Three spinless fermions in a box, in one dimension

Three spinless fermions (ħ = m = 1) move in the continuum between hard walls at x = ±8. They have the softened dipolar repulsion w(r) = 2/(r² + 1)^(3/2). E is the lowest level, and E′ the second level.

Bounds, including those on one-particle levels and Onsager's cost, are rounded outwards (lower ones down, upper ones up). Gaps come from the printed numbers.

The lowest one-particle levels are:
orbital | free wavenumber | energy | certified at least
1 | (1/16)π | 0.019 | 0.019
2 | (1/8)π | 0.077 | 0.077
3 | (3/16)π | 0.173 | 0.173
4 | (1/4)π | 0.308 | 0.308
5 | (5/16)π | 0.482 | 0.481
6 | (3/8)π | 0.694 | 0.693
Dropping w gives E ≥ 0.019 + 0.077 + 0.173 = 0.269.

Onsager: w is positive definite, so the three particles with countercharges 0.3, 0.3 and 0.3 at −5, 0 and 5 have energy ≥ 0, self-terms included. In place of their repulsion, v gains 0.3w(|x + 5|) + 0.3w(|x|) + 0.3w(|x − 5|), at a cost of ½(3 + 0.3² + 0.3² + 0.3²)w(0) + 0.18w(5) + 0.09w(10) ≤ 3.273. The new levels give E ≥ 0.220 + 0.267 + 0.475 − 3.273 = −2.311, worse than dropping w.

A preliminary trial state gives E ≤ 0.38. Bazley's inequality w ≥ P[P(w + c)⁻¹P]⁻¹P − c holds for any projection P and shift c > 0. If P keeps the orbital products with energy under the cutoff 0.38 + 3c, all others stay at or above 0.38, and a finite matrix gives the bound. Projected singly, the pairs in the orbitals (1,2,3), even or odd under exchange, would trade means for harmonic means:
pair | number | ⟨w⟩ | 1/⟨1/(w + 0.05)⟩ − 0.05
(1,2) odd | 1 | 0.247 − 0.217 ≈ 0.030 | 0.015
(1,3) odd | 1 | 0.247 − 0.196 ≈ 0.051 | 0.023
(2,3) odd | 1 | 0.245 − 0.193 ≈ 0.052 | 0.018
First order is about 0.269 + 0.030 + 0.051 + 0.052 ≈ 0.402. The cutoff 0.53 keeps three states and gives 0.339. The best trial state's main configurations in the first eight orbitals have these uncertified weights.
orbitals | energy | in that matrix's lowest state | in the best trial state
(1,2,3) | 0.019 + 0.077 + 0.173 = 0.269 | 0.9885 | 0.9452
(1,3,4) | 0.019 + 0.173 + 0.308 = 0.500 | 0.0115 | 0.0373
(2,3,5) | 0.077 + 0.173 + 0.481 = 0.731 | left out | 0.0039
(1,2,5) | 0.019 + 0.077 + 0.481 = 0.577 | left out | 0.0034
(3,4,5) | 0.173 + 0.308 + 0.481 = 0.962 | left out | 0.0025
(1,4,5) | 0.019 + 0.308 + 0.481 = 0.808 | left out | 0.0022
(2,4,6) | 0.077 + 0.308 + 0.693 = 1.078 | left out | 0.0018
all others | – | under 0.0005 | 0.0037

Rayleigh–Ritz gives upper bounds, and gaps are relative to w's effect, 0.105.
c | cutoff | states | lower | upper | gap | time
0.05 | 0.53 | 3 | 0.339 | 0.391 | 50% | 20 ms
0.15 | 0.83 | 9 | 0.358 | 0.385 | 26% | 20 ms
0.3 | 1.28 | 22 | 0.366 | 0.378 | 11% | 30 ms
0.7 | 2.48 | 74 | 0.3720 | 0.3748 | 2.7% | 30 ms
1.5 | 4.88 | 243 | 0.37354 | 0.37398 | 0.42% | 50 ms
3 | 9.38 | 723 | 0.373809 | 0.373856 | 0.045% | 0.23 s
So 0.373809 ≤ E ≤ 0.373856. The trial state has ⟨Σw⟩ ≈ 0.0834 and largest natural occupations 0.997, 0.993, 0.991, 0.008.

The same method encloses the other states.
state | bound without w | main orbitals and weight | lower | upper | minus E
second level | 0.404 | (1,2,4), 93% | 0.540741 | 0.540820 | [0.166885, 0.167011]
third level | 0.500 | (1,3,4), 87% | 0.655165 | 0.655262 | [0.281309, 0.281453]

Other repulsions give:
w | E | E′ − E
0.2/(r² + 1)^(3/2) | [0.28283, 0.28285] | [0.13882, 0.13887]
0.5/(r² + 1)^(3/2) | [0.30085, 0.30091] | [0.14428, 0.14443]
1/(r² + 1)^(3/2) | [0.32785, 0.32797] | [0.15254, 0.15286]
3/(r² + 1)^(3/2) | [0.41237, 0.41255] | [0.17855, 0.17900]